Is there a gap in a weighted Motzkin chain?

Each site of an infinite chain has the states |0⟩, |u⟩, |d⟩, and H = Σhᵢ, where hᵢ acts on 2 consecutive sites as P₁ + P₂ + P₃, with orthogonal projectors on
P₁: |0u⟩ − 3|u0⟩
P₂: 2|d0⟩ − 3|0d⟩
P₃: 2|00⟩ − |ud⟩
Bound Δ, the infimum of the positive spectrum over all finite defects and domain walls between zero-energy states.

All bounds are rounded outwards (lower ones down, upper ones up). The percentage width comes from the printed bounds.

The moves conserve the count N(u) − N(d). Up to period 3, the repeating patterns on which no term acts are u and d.

Upper bounds. H maps a finite defect in such patterns only to other shapes and positions of it, and any positive level among these is at least Δ (z is the Bloch phase per step, tried at ±1). A search of hundreds of defects for low levels gave these examples:
- …uuu 0 uuu… only hops, in steps of 1. On it 10H = 10 − 3z − 3z⁻¹. At z = 1 this is 2/5.
- …ddd 0 ddd… only hops, in steps of 1. On it 13H = 13 − 6z − 6z⁻¹. At z = 1 this is 1/13.
- …ddd u ddd… reaches more than 1000 shapes. Keeping 3, 10, 40, 200, 1000 of them, always adding the narrowest neighbour (widths up to 3, 10, 40, 200, 1000), and minimizing ⟨H²⟩/⟨H⟩, which ignores zero modes, gives Δ ≤ 0.106, 0.0537, 0.0524, 0.0524, 0.0524, the last at z = 1.

On 3 sites, h₁+h₂ splits the strings on which it acts into connected classes:
000 0ud u0d ud0: [[208,−52,0,−52], [−52,39,−39,0], [0,−39,207,−60], [−52,0,−60,66]]/130, characteristic polynomial 1625x⁴ − 6500x³ + 7565x² − 2130x + 18, eigenvalues 0.00872, 0.398, 1.60, 1.99
00u 0u0 u00 uud udu: [[9,−3,0,0,−4], [−3,10,−3,0,0], [0,−3,17,−4,0], [0,0,−4,2,0], [−4,0,0,0,2]]/10, characteristic polynomial x(2500x⁴ − 10000x³ + 12775x² − 5550x + 419), eigenvalues 0, 0.0946, 0.735, 1.27, 1.91
00d 0d0 udd d00 dud: [[97,−30,−26,0,0], [−30,65,0,−30,0], [−26,0,13,0,0], [0,−30,0,72,−26], [0,0,0,−26,13]]/65, characteristic polynomial x(4225x⁴ − 16900x³ + 21070x² − 8340x + 521), eigenvalues 0, 0.0763, 0.600, 1.40, 1.92
0uu u0u uu0: [[1,−3,0], [−3,10,−3], [0,−3,9]]/10, eigenvalues 0, 7/10, 13/10
0du d0u du0: [[90,−60,0], [−60,53,−39], [0,−39,117]]/130, characteristic polynomial x(65x² − 130x + 63), eigenvalues 0, (65 − √130)/65, (65 + √130)/65
0dd d0d dd0: [[9,−6,0], [−6,13,−6], [0,−6,4]]/13, eigenvalues 0, 7/13, 19/13

Lower bounds. Let εₘ be the least nonzero level of m consecutive terms with open ends. Terms more than 1 apart commute, so their products are ≥ 0, and ‖h‖ ≤ 1. Squaring the block and adding its translates, as Knabe did, then gives Δ ≥ (mεₘ − 1)/(m − 1), which no length below makes positive. More flexibly, a semidefinite program makes Σᵢⱼhᵢhⱼ/(m − |i − j|) − γΣhᵢ/m + Y⊗1 − 1⊗Y ≥ 0 on the block, where Y acts on the excited states of m − 1 terms, within each class of strings that they connect. Over all translates Y cancels and only distant products are missing, so H² ≥ γH and Δ ≥ γ.
m | largest matrix | εₘ ≥ | in the class of | unknowns in Y | γ | seconds
2 | 5 | 0.00871 | 000 | 3 | fails (≈ −0.79) | 0.02
3 | 12 | 0.00672 | 000d | 39 | fails (≈ −0.11) | 0.04
4 | 30 | 0.00598 | 000dd | 333 | fails (≈ −0.011) | 0.2
5 | 76 | 0.00568 | 000ddd | 2550 | 0.00296 | 7
6 | 196 | 0.00555 | 000dddu | – | not run | 0.2

What mattered at m = 5. Each version of that inequality is limited by a worst block state (uncertified), whose products at distance 0, 1, … add up to about the best γ, in units of its energy. With Y = 0 it has 48, 51, 1, ≈0, ≈0% of its energy on successive terms, whereas Y forces equal shares.
version | % of its energy in the leading parts of h | products by distance | γ
Y = 0 | P₃: 48, P₂: 27, P₁: 25 | 1.000, −1.249, 0.014, 0.0004, ≈0 | none
no products beyond distance 1 | P₂: 55, P₃: 40, P₁: 5 | 1.000, −1.268 | none
full | P₃: 45, P₂: 33, P₁: 22 | 1.0000, −1.0581, 0.0583, 0.0026, 0.0001 | 0.00296

So 0.00296 ≤ Δ ≤ 0.0524, a width of 94% of the upper bound.